Bounds on the magnetization curve of the spin-1/2 Heisenberg antiferromagnet on a modulated face-centred cubic lattice, J = (1, 1/4, 3/4, 1)

Spins 1/2 sit on an infinite face-centred cubic lattice with a periodic pattern of couplings. Its 3D cell has four sites (A, B1 to B3), and B1(−1,0,1) is B1 shifted by (−1,0,1) cells. Each cell's 24 bonds form four symmetry classes:
class 1, J₁ = 1: A–B1, A–B1(−1,0,1), A–B2(−1,0,0), A–B2(0,−1,0), A–B3, A–B3(0,−1,1) (making sheets)
class 2, J₂ = 1/4: B1–B2(0,−1,0), B1–B2(0,0,−1), B1–B3, B1–B3(1,−1,0), B2–B3(1,0,0), B2–B3(0,0,1) (making sheets)
class 3, J₃ = 3/4: A–B1(−1,0,0), A–B1(0,0,1), A–B2, A–B2(−1,−1,0), A–B3(0,−1,0), A–B3(0,0,1) (making separate nets)
class 4, J₄ = 1: B1–B2, B1–B2(0,−1,−1), B1–B3(1,0,0), B1–B3(0,−1,0), B2–B3, B2–B3(1,0,1) (making a connected net)
H = Σ J Sᵢ·Sⱼ − h Σ Sᶻᵢ counts each bond once, with ħ = 1. Bound the ground-state energy per site e at every h ≥ 0, and the field h* at which all spins become polarized.

Decimal bounds and ranges are rounded outwards (lower ends down, upper ends up), the cone's coefficient of sin²θ up and its highest h down. Gaps and the trial energy's size come from the rounded bounds.

Let c₁, c₂, c₃, c₄ be the mean of ⟨S·S⟩ over each class, and m that of ⟨Sᶻ⟩, which by site letter is m = (1/4)m(A) + (3/4)m(B). Then e = (3/2)c₁ + (3/8)c₂ + (9/8)c₃ + (3/2)c₄ − hm. A piece with total spin T has Tᶻ ≤ T, so any rising line under its levels, plotted against T, is an operator inequality in Tᶻ. Averaged over the piece's symmetry copies, it holds for these means in any state. S₁, S₂, … are a piece's spins as listed, and a sum of spins shares its letter with its quantum number.

The bond A–B1 has levels −3/4, 1/4 at T = 0, 1, so c₁ ≥ max[−3/4, m(A) + m(B) − 3/4].
The bond B1–B2(0,−1,0) likewise gives c₂ ≥ max[−3/4, 2m(B) − 3/4].
The bond A–B1(−1,0,0) likewise gives c₃ ≥ max[−3/4, m(A) + m(B) − 3/4].
The bond B1–B2 likewise gives c₄ ≥ max[−3/4, 2m(B) − 3/4].
(a) On the tetrahedron {A, B1, B2, B3}, T = S₁+S₂+S₃+S₄ gives S₁·S₂ + S₁·S₃ + S₁·S₄ + S₂·S₃ + S₂·S₄ + S₃·S₄ = (1/2)T(T+1) − 3/2. Its lowest level for each T is −3/2, −1/2, 3/2 at T = 0, 1, 2, and Tᶻ averages to m(A) + 3m(B). So
  2c₁ + c₂ + c₃ + 2c₄ ≥ max[−3/2, m(A) + 3m(B) − 3/2, 2m(A) + 6m(B) − 5/2].
(b) On the triangle {A, B1, B2}, T = S₁+S₂+S₃ gives S₁·S₂ + S₁·S₃ + S₂·S₃ = (1/2)T(T+1) − 9/8. Its lowest level for each T is −3/4, 3/4 at T = 1/2, 3/2, and Tᶻ averages to m(A) + 2m(B). So
  c₁ + c₃ + c₄ ≥ max[−3/4, (3/2)m(A) + 3m(B) − 3/2].
(c) The tetrahedron {A, B1(−1,0,0), B3(0,−1,0), B2(−1,−1,0)} has the levels of (a), and Tᶻ averages to m(A) + 3m(B). So
  3c₂ + 3c₃ ≥ max[−3/2, m(A) + 3m(B) − 3/2, 2m(A) + 6m(B) − 5/2].

Minimizing e under these, with c₁ ≤ 1/4, c₂ ≤ 1/4, c₃ ≤ 1/4, c₄ ≤ 1/4, |m(A)| ≤ 1/2 and |m(B)| ≤ 1/2, gives a broken line:
h | optimal c₁, c₂, c₃, c₄ | optimal m(A), m(B) | e ≥
0 to 3/2 | −1/12, −1/4, −1/4, −5/12 | −1/2, 1/6 | −9/8
3/2 to 7/2 | 0, 1/4, −1/2, −1/4 | 0, 1/4 | −27/32 − (3/16)h
7/2 to 7 | −7/36, 1/4, −5/12, 1/36 | −1/6, 7/18 | −5/8 − (1/4)h
above 7 | 1/4, 1/4, 1/4, 1/4 | 1/2, 1/2 | 9/8 − (1/2)h
As e is concave in h, and its slope is at least −1/2, only the corners need proof, each by a positive combination of the inequalities:
  h = 0: e = (3/8)(2c₁ + c₂ + c₃ + 2c₄) + (3/4)(c₁ + c₃ + c₄) ≥ −9/16 − 9/16 = −9/8
  h = 3/2: e = (3/8)(2c₁ + c₂ + c₃ + 2c₄ − m(A) − 3m(B)) + (3/4)(c₁ + c₃ + c₄) ≥ −9/16 − 9/16 = −9/8
  h = 7/2: e = (3/4)(−c₂) + (3/4)(2c₁ + c₂ + c₃ + 2c₄ − m(A) − 3m(B)) + (1/8)(3c₂ + 3c₃ − m(A) − 3m(B)) ≥ −3/16 − 9/8 − 3/16 = −3/2
  h = 7: e = (3/4)(−c₂) + (3/4)(2c₁ + c₂ + c₃ + 2c₄ − 2m(A) − 6m(B)) + (1/8)(3c₂ + 3c₃ − 2m(A) − 6m(B)) ≥ −3/16 − 15/8 − 5/16 = −19/8

Trial states give upper bounds. In the cone state the spins have azimuth 0° at A, 170° at B1, 225° at B2, 55° at B3, advancing by 350°, 55° and 50° per cell along the axes, and one polar angle θ. So e ≤ −0.3887 sin²θ + (9/8) cos²θ − (1/2)h cos θ, which is least at cos θ ≈ 0.1652 h, up to 1.
State 1 has A down and the rest up: c₁ = −1/4, c₂ = 1/4, c₃ = −1/4, c₄ = 1/4 and m = 1/4, so e ≤ −3/16 − (1/4)h.
State 2 has all spins up: c₁ = 1/4, c₂ = 1/4, c₃ = 1/4, c₄ = 1/4 and m = 1/2, so e ≤ 9/8 − (1/2)h.

The pieces are added one at a time below. Gaps are relative to 0.388, the size of the trial energy at h = 0. The last column is what the inequalities allow once e is at most the trial energy, before that is rounded.
h | e ≥ from bonds | with (a) | with (b) | with (c) | e ≤ | gap | m over its saturated value
0 | −3.375 | −1.500 | −1.125 | −1.125 | −0.388 (cone) | 190% | ≤ 0.57
1 | −3.375 | −1.500 | −1.125 | −1.125 | −0.437 (state 1) | 177% | ≤ 0.65
2 | −3.375 | −1.500 | −1.250 | −1.219 | −0.687 (state 1) | 137% | ≤ 0.68
3 | −3.375 | −1.500 | −1.500 | −1.407 | −0.937 (state 1) | 121% | ≤ 0.72
4 | −3.375 | −1.750 | −1.750 | −1.625 | −1.187 (state 1) | 113% | 0.05 to 0.80
5 | −3.375 | −2.000 | −2.000 | −1.875 | −1.437 (state 1) | 113% | 0.17 to 0.94
6 | −3.375 | −2.250 | −2.250 | −2.125 | −1.875 (cone) | 64% | 0.33 to 1.00

Above h = 7 the lower bound equals the polarized state's energy, so h* ≤ 7. The cone is lower than that state up to h = 6.054. Small tilts εu, with u = 3, −1, −1, −1 on A, B1, B2, B3, do better. As Σ(uᵢ − uⱼ)² is 96, 0, 96 and 0 by class, they change a cell's energy by ε²/2 times hΣSᵢuᵢ² − ΣJSᵢSⱼ(uᵢ − uⱼ)² = 6h − 42, which is negative for h < 7. So h* = 7 exactly.